The Hartree–Fock weight in HOGa, from energy moments

HOGa is linear, in the order H–O–Ga along z. It has O–H = 0.96 Å and O–Ga = 1.78 Å. Ĥ is the Coulomb Hamiltonian of 8 electrons (32 more are frozen) in 8 orbitals: 9σ² 4π⁴ 10σ² of Hartree–Fock (RHF) in cc-pVDZ, and the 4 virtual combinations closest to the STO-3G space. Its rounded integrals define a finite-basis problem, not the continuum one. Energies are in mEh, with totals counted from E(RHF) = −1998.695 Eh. The Fock levels are 9σ −675 (59% on O), 4π −462 (93% on O), 10σ −343 (92% on Ga), 5π 174 (93% on Ga), 11σ 352 (68% on Ga) and 12σ 673 (49% on H). Percentages are uncertified weights of orbitals on atoms and, below, of vectors in excitations i → a of the RHF determinant (only the largest are listed).

ψ is the lowest of 492 ¹A₁ states (in C₂v), with energy E₀. Bound w = |⟨Φ|ψ⟩|², for the RHF determinant Φ, from its Lanczos coefficients a_k (diagonal) and b_k, which encode its energy moments, and a sharp floor under the second level. Bounds are rounded outwards. Widths are taken from the printed bounds; other table entries, intermediate steps and diagnostics use unrounded values.

As exceptions, (V/D)², the share of the variance and the share of the slack come from the printed numbers.

The second ¹A₁ level (87% 4π → 5π), rounded down, is β = 252. A verified Cholesky factorization of Ĥ − β plus a rank-one term proves that only ψ lies below it (this step needs the whole matrix, and is not timed below). So w is Φ's whole weight below 252. These are the heaviest excitations in ψ, each with the norm V and mean energy D of its part of ĤΦ, and the first-order weight (V/D)² (all uncertified):
excitation | coupling V | energy D | (V/D)² | weight in ψ
10σ² → 5π² | 96 | 567 | 0.029 | 0.023
4π² → 5π² | 82 | 1310 | 0.0039 | 0.0056
4π → 5π | 0 | – | 0 | 0.0044
9σ² → 12σ² | 136 | 1926 | 0.0050 | 0.0041
9σ 4π → 5π 12σ | 104 | 1514 | 0.0047 | 0.0037

Their V² make up 69% of the variance, b₁² = 256.47². With a₁ = 0, Cantelli's inequality gives w ≥ 252²/(252² + 256.47²) ≈ 0.491. Next, a₂ = 1570.51, so the Ritz values are 785.255 ∓ √(785.255² + 256.47²) = −40.82 and 1611.33. As E₀ is below the first, averaging (Ĥ − 1611.33)² in Φ gives w ≤ (256.47² + 1611.33²)/1652.15² ≈ 0.976 (Gauss). For the other side, the pivots of the Lanczos matrix minus β start from d₁ = −252, with d₂ = 1570.51 − 252 + 256.47²/252 = 1579.5. Closing the chain with a* = β + b₂²/d₂ = 252 + 734.09²/1579.5 = 593.2 makes β an eigenvalue, with the levels −77.8, 252 and 1989.5 (Gauss–Radau) and the lowest eigenvector (1, −0.3034, 0.3320). No spectrum with these moments has less weight below β (Chebyshev–Markov–Stieltjes), so w ≥ 1/(1 + 0.3034² + 0.3320²) ≈ 0.831.

Repeating this for 10 steps (1 ms to find a_k and b_k), the lowest levels also enclose E₀ (Lehmann, Ritz). The last column uses the uncertified w = 0.94358:
k | a_k | b_k | d_k | a* | E₀ ≥ | E₀ ≤ | w ≥ | w ≤ | width/(1 − w)
1 | 0 | 256 | −252 | −9 | −261.1 | 0 | 0.491 | 1 | 9.0
2 | 1571 | 734 | 1580 | 593 | −77.9 | −40.8 | 0.831 | 0.976 | 2.6
3 | 2221 | 1559 | 1628 | 1744 | −62.2 | −47.6 | 0.891 | 0.964 | 1.3
4 | 3867 | 1874 | 2122 | 1906 | −57.0 | −50.7 | 0.916 | 0.955 | 0.69
5 | 4881 | 2275 | 2975 | 1992 | −54.5 | −51.9 | 0.931 | 0.950 | 0.34
6 | 4824 | 2355 | 2832 | 2211 | −53.6 | −52.3 | 0.9381 | 0.9472 | 0.16
7 | 4266 | 1752 | 2056 | 1745 | −53.14 | −52.66 | 0.9412 | 0.9456 | 0.078
8 | 3603 | 1934 | 1859 | 2264 | −53.01 | −52.78 | 0.9423 | 0.9447 | 0.043
9 | 4756 | 1998 | 2492 | 1854 | −52.936 | −52.841 | 0.9430 | 0.9442 | 0.021
10 | 3432 | 1713 | 1578 | 2112 | −52.913 | −52.870 | 0.94332 | 0.94387 | 0.0097

At k = 3, 72% of the slack is in the lower bound, whose spectrum puts 0.088 at 252. The true second level has no weight, and the heaviest excited levels have 0.0099 at 307 (73% 4π → 5π), 0.016 at 542 (81% 10σ² → 5π²) and 0.0040 at 892 (46% 10σ² → 11σ²), uncertified. Lowering β to 100 or 8 would leave w ≥ 0.743 or 0.312. Knowing E₀ = −52.89 would give Eckart's w ≥ 252/304.89 ≈ 0.826, and Gordon's w ≤ 1/(1 + (52.89/256.47)²) ≈ 0.960, and then [0.923, 0.949] at k = 2, [0.935, 0.946] at k = 3 and [0.9404, 0.9448] at k = 4.

Varying O–Ga, with new orbitals each time:
O–Ga | b₁ | a₂ | b₂ | β | w ≥ (Cantelli) | w at k = 2 | w later | heaviest excitation
1.50 Å | 264 | 1687 | 757 | 339 | 0.622 | [0.884, 0.978] | [0.9485, 0.9534] at k = 6 | 2.0% 10σ² → 5π²
1.78 Å | 256 | 1571 | 734 | 252 | 0.491 | [0.831, 0.976] | [0.9412, 0.9456] at k = 7 | 2.3% 10σ² → 5π²
2.10 Å | 241 | 1397 | 677 | 172 | 0.337 | [0.748, 0.973] | [0.9341, 0.9391] at k = 8 | 2.4% 10σ² → 5π²
2.40 Å | 228 | 1272 | 627 | 119 | 0.214 | [0.654, 0.971] | [0.9305, 0.9340] at k = 10 | 2.0% 10σ² → 5π²
2.80 Å | 217 | 1175 | 581 | 70 | 0.093 | [0.500, 0.969] | [0.9262, 0.9303] at k = 11 | 1.5% 9σ² → 5π²

So w falls at each step from 1.50 Å to 2.80 Å.